A moment bootstrap for the Hubbard model of poly(vinylidene sulfide)

An infinite chain of C2H2S units is modelled by one π orbital on each of the sites A, B (carbon); C (sulfur). Each cell's bonds, with the far end's cell offset in brackets, are of two types:
  α: A–B, with t = 2.6
  β: A–C, C–A(1), with t = 1.7
Coordination numbers are 3 for A, 1 for B, and 2 for C.

  H = −Σ_bonds t T_ij + Σ_sites (U/2) q_i²,

with T_ij = Σ_σ (c†_iσ c_jσ + h.c.) and q_i = n_i − Z_i. Here U = 6; Z = 1 on A and B; Z = 2 on C. Energies are in eV. There are n = 4/3 electrons per site, or 4 per cell, and e is the ground-state energy per site. Which families of operators raise the lower bound on e most?

Bounds on e are rounded outwards (lower ones down, upper ones up). Gaps and percentages come from the rounded bounds.

For any operators O_a, the matrix ⟨O_a† O_b⟩ is positive semidefinite. The expectation values (moments) of a ground state averaged over the symmetries of H obey this. So the least energy of all symmetric moments that do, and that have the given density, is a lower bound, which a sum of squares certifies. Sites are named by position, so B1 is site B of cell 1. The equations of motion
  [c↑(A1), H] = −1.7 [c↑(C0) + c↑(C1)] + 6(n↓(A1) − ½) c↑(A1) − 2.6 c↑(B1),
  [c↑(B0), H] = −2.6 c↑(A0) + 6(n↓(B0) − ½) c↑(B0),
  [c↑(C0), H] = −1.7 [c↑(A0) + c↑(A1)] − 6 c↑(C0) + 6(n↓(C0) − ½) c↑(C0)
suggest which O to try.

Positive density matrices on single bonds, kept throughout, give e ≥ −1.553981. At that optimum the amplitudes g = ⟨c†_i↑ c_j↑⟩ around site A have Σg² = 0.395² + 2 × 0.226² ≈ 0.258, above Pauli's limit ⟨n↑⟩(1 − ⟨n↑⟩) = 0.506 × 0.494 ≈ 0.250. Operators are taken from windows: those of radius 0 to 4, counted in bonds, around the site C0 hold 1, 3, 7, 9 and 13 sites. Taking as O every c_i and c†_i in the largest window gives −1.370692. That optimum has Σg² = 0.390² + 2 × 0.150² ≈ 0.197. The site is empty, spin up, spin down or doubly occupied with probabilities 0.111, 0.3755, 0.3755 and 0.138, for which Cauchy–Schwarz allows 0.3755(√0.111 + √0.138)² ≈ 0.186, so no state has these moments. Adding b_iσ = (2n_i,−σ − 1)c_iσ gives −1.295772. With windows of radius 0, 1, 2, 3 and 4 this bound is −1.553981, −1.502083, −1.300276, −1.297205 and −1.295772.

Upper bounds come from trial states. Uncorrelated sites, filled at random so as to minimize just the on-site terms, have energy 0. A Hartree–Fock state in a doubled cell (local spins up to 0.19, hardly any net spin) gives e ≤ −1.053632. Matrix-product states of bond dimension 16 and 40 give e ≤ −1.275466 and −1.275510. A gap is the distance from a lower bound to −1.275510, relative to the energy 1.275510 gained over the uncorrelated sites.

Each round now tries every remaining family and keeps the best. One-site operators fill the window of radius 3, and the others that of radius 2, which has 6 bonds. Here a pair i, j is a bond; a triple i, j, k is any three connected sites; l is two bonds from i; ñ_i = n_i − 1; S is the spin. Adjoints and all spin components are included. The 4-site ρ is the density matrix of the sites C0 A1 B1 C1. A ground state also has ⟨[H, O]⟩ = 0, which is tried for number-conserving O of low degree whose equation needs no new moments. Trials above a size limit were skipped. Each entry is the rise of the rounded lower bound, in percent of the distance 0.020262 from −1.295772 to the upper bound, and 0 stands for anything under 0.05.
family | new moments at first | round 1 | round 2 | round 3 | round 4
{n_i, n_i², S_i, c†_i c_j} | 128 | 15.9 | 0.1 | 0.3 | 0
{c_i c_i, c_i c_j} | 43 | 2.2 | 0 | 0.4 | 0
ñ_i c_j | 114 | 54.4 | 7.0 | 2.6 | kept
S_i c_j | 132 | 83.4 | kept | kept | kept
c†_i c_j c_j | 113 | 54.0 | 8.1 | 2.3 | 1.1
S_i S_j | 21 | 0 | 0 | 0 | 0
S_i b_j | 132 | 55.9 | 8.6 | 2.2 | not tried
c†_i c_j c_k | 605 | 49.5 | 12.0 | kept | kept
c_i c_j c_k | 91 | 0 | 0 | 0.5 | 0.1
c_i c_l | 28 | 0 | 0 | 0.1 | 0
4-site ρ | 491 | 68.5 | 8.7 | 2.1 | not tried
⟨[H, O]⟩ = 0 | 0 | 23.3 | 0.6 | 0.4 | 0.1
Once c†_i c_j c_k is in, the gain from c_i c_j c_k grows from 0% to 0.5%. Most of what 4-site ρ offered in round 1 is also supplied by S_i c_j. Most of what ñ_i c_j offered in round 1 is also supplied by S_i c_j.

In the ladder each row adds to those above it. The last columns are some uncertified means at one optimum. Sums and limits use their unrounded values.
added | moments | largest matrix | seconds for this solve alone | lower bound | gap | q_i² on A | q_i² on B | q_i² on C | T_ij on α | T_ij on β | Σg² | its Cauchy–Schwarz limit
bonds only | 26 | 4 | <0.1 | −1.553981 | 22% | 0.285 | 0.339 | 0.213 | 1.579 | 0.902 | 0.258 | 0.204
c_i | 46 | 13 | <0.1 | −1.370692 | 7.5% | 0.249 | 0.271 | 0.141 | 1.559 | 0.600 | 0.197 | 0.186
b_i | 96 | 26 | 0.1 | −1.295772 | 1.6% | 0.288 | 0.268 | 0.120 | 1.624 | 0.497 | 0.196 | 0.205
S_i c_j | 228 | 38 | 0.3 | −1.278865 | 0.26% | 0.298 | 0.275 | 0.111 | 1.653 | 0.469 | 0.198 | 0.209
c†_i c_j c_k | 998 | 80 | 7 | −1.276430 | 0.072% | 0.298 | 0.277 | 0.110 | 1.658 | 0.463 | 0.199 | 0.209
ñ_i c_j | 1210 | 92 | 8 | −1.275909 | 0.031% | 0.298 | 0.277 | 0.109 | 1.660 | 0.461 | 0.199 | 0.209
c†_i c_j c_j | 1454 | 104 | 12 | −1.275689 | 0.014% | 0.299 | 0.277 | 0.109 | 1.660 | 0.460 | 0.199 | 0.209

From the bound −1.275689 after round 4, leaving out c_i costs 0.003392; c†_i c_j c_k costs 0.000719; S_i c_j costs 0.000661; b_i costs 0.000647; ñ_i c_j costs 0.000283; c†_i c_j c_j costs 0.000220.

Result: −1.275689 ≤ e ≤ −1.275510 eV, a gap of 0.014%. The best mean-field energy found, −1.053632, is too high by 0.221878 to 0.222057.